Order of two Bloch levels at R in a simple cubic lattice with space group Pn3̄m

A particle in the infinite continuum has H = −∇² + V, with

V = −4 C₁
C₁ = sin 2x sin 2y cos z + cyclic

Lengths are in units of a/2π and energies of (2πħ/a)²/2m, for a cube of side a. Reciprocal vectors G = (h, j, l) have integer entries, and |G|² = h² + j² + l².

At Bloch vector k = (1/2, 1/2, 1/2), sector A is even under (x, y, z) → (x, −z + π, −y + π), and odd under (−x, y + π, z + π) and (x, z, y). Sector B is even under (−x, y + π, z + π), (x, z, y) and (y, x, z). Bound their lowest levels, E_A and E_B, and Δ = E_B − E_A. “+ cyclic” adds the two images, under x → y → z → x, of all the terms before it in its sum.

Bounds are rounded outwards (lower ones down, upper ones up), and each term in a sum's upper bound is rounded up. Percentages and bounds on Δ come from the printed numbers.

Term by term V ≥ −(4×3) = −12, and subdividing the cell proves V ≥ v = −8.93.

Sector A has symmetrized waves of kinetic energy 0.75, 2.75, 2.75, …, of which 13 are needed.

function | kinetic energy t | mean square
f₁ = sin(x/2) sin(y/2 − z/2) | 0.75 | 1/4
f₂ = cos(3x/2) cos(3y/2 − z/2) − cos(3x/2) cos(y/2 − 3z/2) | 4.75 | 1/2
f₃ = sin(x/2) sin(3y/2 − 3z/2) | 4.75 | 1/4
f₄ = sin(3x/2) sin(3y/2 − 3z/2) | 6.75 | 1/4
f₅ = cos(5x/2) cos(3y/2 − z/2) − cos(5x/2) cos(y/2 − 3z/2) | 8.75 | 1/2
f₆ = cos(3x/2) cos(5y/2 + z/2) − cos(3x/2) cos(y/2 + 5z/2) | 8.75 | 1/2
f₇ = sin(x/2) sin(5y/2 + 3z/2) − sin(x/2) sin(3y/2 + 5z/2) | 8.75 | 1/2
f₈ = sin(3x/2) sin(5y/2 + 3z/2) − sin(3x/2) sin(3y/2 + 5z/2) | 10.75 | 1/2
f₉ = cos(3x/2) cos(5y/2 − 3z/2) − cos(3x/2) cos(3y/2 − 5z/2) | 10.75 | 1/2
f₁₀ = cos(5x/2) cos(5y/2 + z/2) − cos(5x/2) cos(y/2 + 5z/2) | 12.75 | 1/2
f₁₁ = sin(x/2) sin(5y/2 − 5z/2) | 12.75 | 1/4
f₁₂ = cos(5x/2) cos(5y/2 − 3z/2) − cos(5x/2) cos(3y/2 − 5z/2) | 14.75 | 1/2
f₁₃ = sin(3x/2) sin(5y/2 − 5z/2) | 14.75 | 1/4

C₁f₁ = (1/8) f₂ + (1/8) f₃ − (1/8) f₄ − (1/8) f₅ − (1/8) f₆ + (1/8) f₇ − (1/8) f₈ − (1/8) f₉ + (1/8) f₁₀ − (1/8) f₁₁ + (1/8) f₁₂ + (1/8) f₁₃
Vf₁ = −0.5 f₂ − 0.5 f₃ + 0.5 f₄ + 0.5 f₅ + 0.5 f₆ − 0.5 f₇ + 0.5 f₈ + 0.5 f₉ − 0.5 f₁₀ + 0.5 f₁₁ − 0.5 f₁₂ − 0.5 f₁₃

So f₁ has energy θ = 0.75, and squared couplings (after normalization) w₂ = 0.5²×2 = 0.5, w₃ = 0.5² = 0.25, w₄ = 0.5² = 0.25, w₅ = 0.5²×2 = 0.5, w₆ = 0.5²×2 = 0.5, w₇ = 0.5²×2 = 0.5, w₈ = 0.5²×2 = 0.5, w₉ = 0.5²×2 = 0.5, w₁₀ = 0.5²×2 = 0.5, w₁₁ = 0.5² = 0.25, w₁₂ = 0.5²×2 = 0.5 and w₁₃ = 0.5² = 0.25. Orthogonal to f₁, H ≥ t + v ≥ 2.75 − 8.93 = −6.18. By the Schur complement, any E below −6.18 with Σ w/(t + v − E) ≤ θ − E is a lower bound. At E = −6.19 the sum is 0.75/2.01 + 0.25/4.01 + 1.5/6.01 + 1/8.01 + 0.75/10.01 + 0.75/12.01 ≤ 0.374 + 0.063 + 0.250 + 0.125 + 0.075 + 0.063 = 0.950, and θ − E = 6.94, so E_A ≥ −6.19. Temple's inequality gives nothing from f₁, since −6.18, the bound on the sector's second level, doesn't exceed θ. V averages 0 in f₂, so f₁ + u f₂ has energy (0.75 − 2 u + 9.5 u²)/(1 + 2 u²), and u = 0.12 gives E_A ≤ 0.63.

Sector B starts at t = 0.75, 2.75, 4.75, …, of which seven are needed.

function | t | mean square
g₁ = sin(x/2 + y/2) sin(z/2) + cos(x/2 − y/2) cos(z/2) | 0.75 | 1/2
g₂ = cos(3x/2 + 3y/2 + z/2) − cos(3x/2 + 3y/2 − z/2) + cos(3x/2 − 3y/2 + z/2) + cos(3x/2 − 3y/2 − z/2) + cyclic | 4.75 | 6
g₃ = sin(3x/2 + 3y/2) sin(3z/2) + cos(3x/2 − 3y/2) cos(3z/2) | 6.75 | 1/2
g₄ = cos(5x/2 + 3y/2 + z/2) + cos(5x/2 + 3y/2 − z/2) − cos(5x/2 − 3y/2 + z/2) + cos(5x/2 − 3y/2 − z/2) + cos(5x/2 + y/2 + 3z/2) − cos(5x/2 + y/2 − 3z/2) + cos(5x/2 − y/2 + 3z/2) + cos(5x/2 − y/2 − 3z/2) + cyclic | 8.75 | 12
g₅ = cos(5x/2 + 3y/2 + 3z/2) + cos(5x/2 + 3y/2 − 3z/2) + cos(5x/2 − 3y/2 + 3z/2) − cos(5x/2 − 3y/2 − 3z/2) + cyclic | 10.75 | 6
g₆ = cos(5x/2 + 5y/2 + z/2) − cos(5x/2 + 5y/2 − z/2) − cos(5x/2 − 5y/2 + z/2) − cos(5x/2 − 5y/2 − z/2) + cyclic | 12.75 | 6
g₇ = cos(5x/2 + 5y/2 + 3z/2) − cos(5x/2 + 5y/2 − 3z/2) + cos(5x/2 − 5y/2 + 3z/2) + cos(5x/2 − 5y/2 − 3z/2) + cyclic | 14.75 | 6

C₁g₁ = (1/16) g₂ + (3/8) g₃ − (1/16) g₄ − (1/8) g₅ − (1/16) g₆ + (1/16) g₇
Vg₁ = −0.25 g₂ − 1.5 g₃ + 0.25 g₄ + 0.5 g₅ + 0.25 g₆ − 0.25 g₇

Here θ = 0.75, and w₂ = 0.25²×12 = 0.75, w₃ = 1.5² = 2.25, w₄ = 0.25²×24 = 1.5, w₅ = 0.5²×12 = 3, w₆ = 0.25²×12 = 0.75 and w₇ = 0.25²×12 = 0.75. E must stay below 2.75 − 8.93 = −6.18. At E = −6.19 the sum is 0.75/2.01 + 2.25/4.01 + 1.5/6.01 + 3/8.01 + 0.75/10.01 + 0.75/12.01 ≤ 0.374 + 0.562 + 0.250 + 0.375 + 0.075 + 0.063 = 1.699, and θ − E = 6.94, so E_B ≥ −6.19. Temple fails, as −6.18 ≤ θ. V averages 0 in g₃, so g₁ + u g₃ has energy (0.75 − 3 u + 6.75 u²)/(1 + u²), and u = 0.24 gives E_B ≤ 0.40.

So far −6.82 ≤ Δ ≤ 6.59, which leaves the order open. Now let P project on a sector's n functions of least kinetic energy, listed above or not. Ritz's upper bound ignores the rest. Schur's lower bound keeps the couplings to them, but lowers V to −8.93 among them. Aronszajn's lowers W = V + 8.93 ≥ 0 to WP(PWP)⁻¹PW, and also bounds the second level, which Temple's inequality needs.

sector | n | Ritz (upper) | Schur | Aronszajn | Temple | (upper − best lower)/splitting | time
A | 1 | 0.75 | −6.19 | −6.19 | no bound | 2218% | 4 ms
A | 4 | 0.75 | −4.65 | −4.30 | no bound | 1614% | 4 ms
A | 11 | 0.50 | −1.95 | −1.54 | no bound | 652% | 4 ms
A | 26 | −0.08 | −0.43 | −0.38 | −2.25 | 96% | 8 ms
A | 60 | −0.231 | −0.265 | −0.263 | −0.676 | 10% | 14 ms
A | 133 | −0.2540 | −0.2556 | −0.2555 | −0.2892 | 0.48% | 43 ms
A | 272 | −0.255257 | −0.255276 | −0.255275 | −0.256010 | 0.0058% | 0.2 s
B | 1 | 0.75 | −6.19 | −6.19 | no bound | 2218% | 4 ms
B | 3 | 0.57 | −3.15 | −2.76 | no bound | 1064% | 3 ms
B | 7 | −0.27 | −0.96 | −0.83 | −1.58 | 179% | 4 ms
B | 16 | −0.536 | −0.580 | −0.577 | −0.762 | 13% | 5 ms
B | 39 | −0.56770 | −0.56818 | −0.56816 | −0.57290 | 0.15% | 9 ms
B | 86 | −0.5680957 | −0.5680975 | −0.5680975 | −0.5681305 | 0.00058% | 13 ms

Hence −0.3128405 ≤ Δ ≤ −0.3128207, and B is lower. The table's percentages take the splitting as 0.3128306. Among all the levels at this k (uncertified), E_A is shared by bands 3 to 5.

First-order perturbation theory gives Δ = 0, missing the splitting. Second order gives 0.75 − 0.75/4 − 0.25/6 − 1.5/8 − 1/10 − 0.75/12 − 0.75/14 ≈ 0.117 for A, which is provably too high, by about 119% of |Δ|. For B it gives 0.75 − 0.75/4 − 2.25/6 − 1.5/8 − 3/10 − 0.75/12 − 0.75/14 ≈ −0.416, which is provably too high, by about 49% of |Δ|.

Against E_A ≈ −0.255, at n = 11 the Ritz value, 0.495, is 0.750 too high and the Schur bound, −1.944, is 1.689 too low. The omitted part of the state has mean kinetic energy 11 and mean potential −2.7 (uncertified), where the bound assumes −8.93. Giving every omitted function the least of their kinetic energies, 8.75, makes the Schur bound −2.655, which multiplies its error by 1.4. Using the floor −12 instead makes the Schur bound −4.112, which multiplies its error by 2.3.